Diffusion coefficient of a lattice gas whose particles have two internal states

Each site of an infinite chain is empty (0) or holds one particle, in state X or Y. Strings of adjacent sites change at these rates:
X0 ⇌ 0X: 1 both ways
X0 ⇌ 0Y: 1/2 both ways
0X ⇌ Y0: 1/2 both ways
In equilibrium the sites are independent, and 0, X, Y have probabilities 1/3, 1/3, 1/3. Particles are conserved, so there is no gap: if nothing else is conserved, hydrodynamics predicts that a wave of small wave number k relaxes at the rate Dk². Bound the Green–Kubo coefficient D.

Bounds are rounded outwards (lower ones down, upper ones up). Percentages come from the printed bounds, and the one after “at least” is rounded down.

The density is 2/3, and the particle number's variance per site is χ = 2/9. By the Varadhan–Spohn formula, Dχ is the infimum of ΣPc(d + δG)². The sum is over the forward moves, of probability P, rate c and particle displacement d, and δG is the change in any weighted count G of local patterns. G = 0 gives Dχ ≤ (1/9) + (1/9)(1/2) + (1/9)(1/2) = 2/9, so D ≤ 1.

Upper bounds. Let N count a pattern, with * for any site. Scaling one count optimally removes b²/A, where b = ΣPc·d·δG and A = ΣPc·δG². For G = N(XY) − N(YX), the flux Pc splits by (d, δG) as (−1, −1): 1/81, (−1, 0): 5/162, (−1, 1): 1/81, (1, −1): 1/81, (1, 0): 13/162, (1, 1): 5/81, (1, 2): 1/81. The distinct gains from a pattern of up to 3 sites that contains no 0, alone or less its mirror image:
G | b | A | D ≤
N(XY) | 1/27 | 5/81 | 0.9000
N(XXY) | 1/81 | 17/729 | 0.9706
N(XY) − N(YX) | 2/27 | 4/27 | 0.8334
N(XXY) − N(YXX) | 2/81 | 4/81 | 0.9445
Together, N(XY) − N(YX), N(X*Y) − N(Y*X) and N(XXY) − N(YXX) have A = [[36,−18,3], [−18,48,11], [3,11,12]]/243 and b = (2/27, 0, 2/81). The weights −A⁻¹b = (−341/604, −99/604, −63/302) remove b·A⁻¹b, and give D ≤ 0.7887.

Lower bounds. Take other reversible rates a, of either sign, on the same moves, such that forward minus backward rates in a window equal h(window less its last site) − h(window less its first). Then ΣPa·δG = 0 for every G, and Cauchy–Schwarz gives Dχ ≥ (ΣPad)²/Σ(Pa²/c).
With each rule padded to 2 sites, take a = 1 for X0→0Y, −1 for 0X→Y0, and otherwise 0. Then h = [X] + [Y], where brackets test a pattern. So Dχ ≥ (2/9)²/(4/9), and D ≥ 1/2.
With each rule padded to 4 sites, take a = 4 for 0X00→00X0, 2 for 0X0X→00XX, 2 for 0X0Y→00XY, 2 for XX00→X0X0, 2 for YX00→Y0X0, 2 for 0X00→00Y0, 3 for 0X0X→00YX, 3 for 0X0Y→00YY, 1 for XX00→X0Y0, 2 for XX0X→X0YX, 2 for XX0Y→X0YY, 1 for YX00→Y0Y0, 2 for YX0X→Y0YX, 2 for YX0Y→Y0YY, −2 for 00X0→0Y00, −1 for 00XX→0Y0X, −1 for 00XY→0Y0Y, −3 for X0X0→XY00, −2 for X0XX→XY0X, −2 for X0XY→XY0Y, −3 for Y0X0→YY00, −2 for Y0XX→YY0X, −2 for Y0XY→YY0Y, and otherwise 0. Then h = 6[*X*] − 3[*XX] − 3[*XY] + 2[*Y*] + [*YX] + [*YY] + [X*X] + [X*Y] − 3[XX*] + 2[XXX] + 2[XXY] + [XY*] − 2[XYX] − 2[XYY] + [Y*X] + [Y*Y] − 3[YX*] + 2[YXX] + 2[YXY] + [YY*] − 2[YYX] − 2[YYY]. So Dχ ≥ (16/27)²/(64/27), and D ≥ 2/3.

Optimizing over all patterns, or all such rates, within a window:
sites | independent choices of a | D ≥ | D ≤ | seconds
2 | 1 | 0.5000 | 0.8334 | <0.01
3 | 1 | 0.5000 | 0.7886 | 0.01
4 | 4 | 0.6666 | 0.7739 | 0.05
5 | 8 | 0.6666 | 0.7681 | 0.6
6 | 29 | 0.7157 | – | 0.5

So 0.7157 ≤ D ≤ 0.7681, a width of 6.8% of the upper bound. The uncorrelated estimate G = 0 is too high by at least 30%. With the same rates at other densities (a on 5 sites, G on 4):
density | bound from G = 0 | D ≥ | D ≤
2/11 | 1.000 | 0.9090 | 0.9458
2/5 | 1.000 | 0.7999 | 0.8746
6/7 | 1.000 | 0.5714 | 0.6879
18/19 | 1.000 | 0.5263 | 0.6412